Two qubits with YY coupling, and two modes with anisotropic and quadrature coupling

With Pauli matrices X, Y, Z and untruncated oscillators a and b, in units of a's quantum,
H = Z₁ + Z₂ − 0.25Y₁Y₂ + a†a + 1.5b†b + [(0.4X₁ + 0.2iY₁ + 0.2X₂ + 0.1iY₂)a† + h.c.] + [0.3i(Y₁ − Y₂)b† + h.c.].
Bound the ground energy E from below, by sums of squares and by constraints on the ground state's moments.

Bounds are rounded outwards (lower ones down, upper ones up). Gaps and percentages come from the printed numbers, unless stated otherwise.

H is real and commutes with Z₁Z₂(−1)^(a†a + b†b). A Ritz state with up to 6 quanta gives E ≤ −2.21148249, which is S ≈ 0.196 below the uncoupled level at −2.0156. Dropping the squares A†A with A = 0.4X₁ + 0.2iY₁ + 0.2X₂ + 0.1iY₂ + a and 1.5A†A with A = 0.2i(Y₁ − Y₂) + b leaves −0.37 + 1.16Z₁ + 1.04Z₂ − 0.16X₁X₂ − 0.17Y₁Y₂, so E ≥ −2.5701, a gap of 1.8 S.

Any other squares A†A may be dropped too, if what remains acts on the qubits alone. Letting A combine a, a†, b, b† and qubit operators of the same symmetry gives −2.2211, closing 97% of that gap. Further terms in A, the best pair first, with the runners-up in brackets:
Z₁a and Z₁a†: −2.2129, 99.6% closed (in their place, the pair with Z₁Z₂a would reach about −2.2155 and that with Z₁b −2.2178).

Pruned and rounded, such a certificate is H = R + Σ Qᵢⱼvᵢ†vⱼ, with Q positive semidefinite and given by its lower triangle:
v = (X₁, iY₁, X₂, iY₂, a, a†, b, b†),
Q = [0.54; −0.5, 0.528; 0, 0.07, 0.504; 0.07, −0.125, −0.5, 0.528; 0.203, 0.009, 0.102, 0.017, 0.897; 0.197, −0.191, 0.098, −0.083, 0, 0.103; −0.083, 0.214, 0.08, −0.212, −0.015, −0.015, 1.473; 0.083, −0.086, −0.08, 0.088, 0.015, 0.015, 0, 0.027].
Expanding reproduces H's terms with oscillators, for example:
X₁a: 0.203 + 0.197 = 0.4
iY₁a: −0.009 − 0.191 = −0.2
X₂a: 0.102 + 0.098 = 0.2
iY₂a: −0.017 − 0.083 = −0.1
iY₁b: −0.214 − 0.086 = −0.3
iY₂b: 0.212 + 0.088 = 0.3
a†a: 0.897 + 0.103 = 1
b†b: 1.473 + 0.027 = 1.5
X₁b: −0.083 + 0.083 = 0
X₂b: 0.08 − 0.08 = 0
What remains is R = −2.23, so E ≥ −2.23. This short version closes 95% of the first gap.

Allowing every A that is linear in the oscillators is the same as minimizing ⟨H⟩ over moments of degree 2 with all ⟨A†A⟩ ≥ 0, and gives −2.2114917. An eigenstate also has ⟨[H, O]⟩ = 0, which that optimum violates. Of the most violated cases, these four gain most, with shares from unrounded bounds:
[H, iY₁b] = 0.3 − 0.3Y₁Y₂ + 2X₁b − 1.5iY₁b − 0.8(Z₁ab + Z₁a†b) has the mean −2.4e-4. Imposed alone, it closes under 1% of what is left.
[H, X₁Z₂b] = 0.3(X₁X₂ + Z₁Z₂) − 1.5X₁Z₂b + 2iY₁Z₂b + 0.2(X₁X₂ab − X₁X₂a†b) − 0.4i(X₁Y₂ab + X₁Y₂a†b) − 0.4(Z₁Z₂ab − Z₁Z₂a†b) − 0.6(X₁X₂b² − X₁X₂b†b + Z₁Z₂b² − Z₁Z₂b†b) has the mean 2.5e-4. Imposed alone, it closes under 1% of what is left.
[H, X₁b] = 0.3Z₁ + 0.3iX₁Y₂ − 1.5X₁b + 2iY₁b + 0.5iZ₁Y₂b − 0.4(Z₁ab − Z₁a†b) − 0.6(Z₁b² − Z₁b†b) has the mean −2.2e-4. Imposed alone, it closes under 1% of what is left.
[H, iY₁Z₂b] = 0.3Z₂ + 0.3iY₁X₂ + 0.5X₂b + 2X₁Z₂b − 1.5iY₁Z₂b + 0.2i(Y₁X₂ab − Y₁X₂a†b) + 0.4(Y₁Y₂ab + Y₁Y₂a†b) − 0.8(Z₁Z₂ab + Z₁Z₂a†b) − 0.6i(Y₁X₂b² − Y₁X₂b†b) has the mean 2.1e-4. Imposed alone, it closes under 1% of what is left.
A ground state has ⟨O†[H, O]⟩ ≥ 0 as well, since O cannot lower its energy. The cases that limit the fourth moments are
O = a²: ⟨0.8X₁a†²a + 0.4iY₁a†²a + 0.4X₂a†²a + 0.2iY₂a†²a + 2a†²a²⟩ ≤ 0.
O = ab: ⟨0.3i(Y₁a†b†a − Y₂a†b†a) + 0.4X₁a†b†b + 0.2iY₁a†b†b + 0.2X₂a†b†b + 0.1iY₂a†b†b + 2.5a†b†ab⟩ ≤ 0.
O = b²: ⟨0.6i(Y₁b†²b − Y₂b†²b) + 3b†²b²⟩ ≤ 0.

In the table O runs over the products whose commutator fits the degree, and ⟨Oᵢ†[H, Oⱼ]⟩ is a positive matrix.
constraints | moments | lower bound | gap/S | time
degree 2: squares | 65 | −2.2114917 | 4.7e-5 | 10 ms
and [H, O] | 65 | −2.2114883 | 3.0e-5 | 10 ms
and O†[H, O] | 65 | −2.2114883 | 3.0e-5 | 30 ms
degree 4: squares alone | 291 | −2.2114917 | 4.7e-5 | 0.1 s
and O†[H, O] for O = a², ab, b² | 291 | −2.21148263 | 7.1e-7 | 0.2 s
and [H, O] | 291 | −2.21148255 | 3.1e-7 | 0.2 s
and O†[H, O] | 291 | −2.21148251* | 1.0e-7 | 0.7 s
*Proved, but the solver was too inaccurate to tell whether these constraints give more.
Squares of degree 4 alone gain nothing, as their quartic terms cannot cancel. The solver's residuals are bounded with the ground state's ‖aᵏψ‖ ≤ 0.9ᵏ and ‖bᵏψ‖ ≤ 0.4ᵏ, which follow from taking those powers for O. Maximizing ⟨H⟩ under the last row's constraints gives E ≤ −2.2114824 with no trial state.

With ⟨H⟩ held below the Ritz bound, the sixth row encloses these moments of the equal mixture of ground states:
moment | first row's optimum (uncertified) | proved
⟨Z₁⟩ | −0.908 | [−0.9079, −0.9078]
⟨Z₂⟩ | −0.959 | [−0.9596, −0.9595]
⟨Y₁Y₂⟩ | 0.102 | [0.1017, 0.1018]
⟨X₁a⟩ | −0.201 | [−0.2008, −0.2007]
⟨iY₁a⟩ | 0.190 | [0.1895, 0.1896]
⟨X₂a⟩ | −0.114 | [−0.1142, −0.1141]
⟨iY₂a⟩ | 0.116 | [0.1156, 0.1157]
⟨iY₁b⟩ | 0.071 | [0.0709, 0.0710]
⟨iY₂b⟩ | −0.074 | [−0.0738, −0.0737]